The magnetization curve of the spin-(½, 1) Heisenberg dimerized J₁–J₂ chain with single-ion anisotropy

Each cell n ∈ ℤ has spins aₙ and bₙ of lengths ½ and 1 (ħ = 1), and

H = H₀ − h Sᶻ_total, with H₀ = Σₙ [aₙ·bₙ + 0.75 bₙ·aₙ₊₁ + 2 (aₙ·aₙ₊₁ + bₙ·bₙ₊₁) − 0.25 (bᶻₙ)²].

Bound M, the ground state's Sᶻ per cell, for h ≥ 0.

Bounds on energies, M and h are rounded outwards (lower ones down, upper ones up). Widths come from the printed bounds.

Let e(h) be the ground-state energy per cell. At h = 5.25, the translates of

K = a₂·b₂ + b₁·a₂ − 0.25 b₂·a₃ + 2 a₂·a₃ + 2 b₁·b₂ − 0.25 (bᶻ₁)² − 3.25 aᶻ₂ − 2 aᶻ₃ − 2.5 bᶻ₁ − 2.75 bᶻ₂

add up to H. The lowest sectors of K begin at −5.870 for total Sᶻ = 0 (10 states), −6.413 for 1 (8), −6.4442 for 2 (4) and −4.75 for 3 (1). So e(5.25) ≥ −6.445.

Below, L ≤ e comes in the same way from clusters of up to nine spins, with optimized weights. These are separate certificates, which are not printed, and L(5.25) = −5.971 improves on the bound from K. A matrix-product state with ⟨H₀⟩ ≤ ε and magnetization m (both rounded safely) gives e ≤ U = ε − hm, rounded up. Reversing all spins shows that M ≥ 0 for h > 0. A ground state at h is a trial state at h′, so (h′ − h)M ≤ U(h) − L(h′), and the best h′ on each side gives the last column. A cluster certificate proves M = 1.5 for h > 8.636.

h | ε | m | U | L | proved M
0 | −3.9346 | 0 | −3.9346 | −4.092 | within ±0.17
0.75 | −3.9064 | 0.0539 | −3.9468 | −4.115 | 0 to 0.27
1.5 | −3.7821 | 0.1624 | −4.0257 | −4.188 | 0 to 0.38
2.25 | −3.5538 | 0.284 | −4.1928 | −4.34 | 0.05 to 0.50
3 | −3.2173 | 0.412 | −4.4533 | −4.589 | 0.17 to 0.62
3.75 | −2.7429 | 0.5522 | −4.8136 | −4.933 | 0.31 to 0.76
4.5 | −2.0556 | 0.7183 | −5.2879 | −5.381 | 0.47 to 0.92
5.25 | −1.1865 | 0.8971 | −5.8962 | −5.971 | 0.68 to 1.05
6 | −0.4797 | 1.0231 | −6.6183 | −6.682 | 0.86 to 1.17
6.75 | 0.2259 | 1.1339 | −7.4279 | −7.49 | 0.99 to 1.25
7.5 | 0.9643 | 1.2376 | −8.3177 | −8.359 | 1.10 to 1.35
8.25 | 1.8948 | 1.3554 | −9.2872 | −9.328 | 1.23 to 1.46
9 | 3.125 | 1.5 | −10.375 | −10.375 | 1.5

The trial magnetization rises at every step of this grid until it saturates.

At h = 4.5, the rows 3.75 and 5.25 give (−4.933 + 5.2879)/0.75 ≤ M ≤ (−5.2879 + 5.971)/0.75. That interval depends on the cluster (a run of sites in the order a₁, b₁, a₂, …) as follows.

best of up to three clusters of each length, by the sum of both L | L(3.75) | L(5.25) | M(4.5) | width, as a part of saturation | time
a₁…b₂ | −5.679 | −6.443 | 0 to 1.5 | 100% | 0.07 s
b₁…b₃ | −5.292 | −6.138 | 0 to 1.14 | 76% | 0.1 s
a₁…b₃ | −5.179 | −6.131 | 0.14 to 1.13 | 66% | 0.4 s
b₁…b₄ | −5.025 | −6.008 | 0.35 to 0.97 | 41% | 1 s
a₁…b₄ | −4.969 | −6.003 | 0.42 to 0.96 | 36% | 2 s
first table (up to 9 spins) | −4.933 | −5.971 | 0.47 to 0.92 | 30% | 8 s

The rounded table can't prove an exactly flat plateau, but it limits how wide one can be. A state of magnetization M has ⟨H₀⟩ ≥ L + hM for every row of the first table. To be a ground state it must lie at or below every trial energy, which is possible only between the fields listed here for chosen values of M.

M | ⟨H₀⟩ ≥ | lowest h | highest h
0 | −4.092 | 0 | (−3.5538 + 4.092)/0.284 ≤ 1.90
1/2 | −3.058 | (−3.058 + 3.5538)/(0.5 − 0.284) ≥ 2.29 | (−2.0556 + 3.058)/(0.7183 − 0.5) ≤ 4.60
1 | −0.682 | (−0.682 + 1.1865)/(1 − 0.8971) ≥ 4.90 | (0.2259 + 0.682)/(1.1339 − 1) ≤ 6.79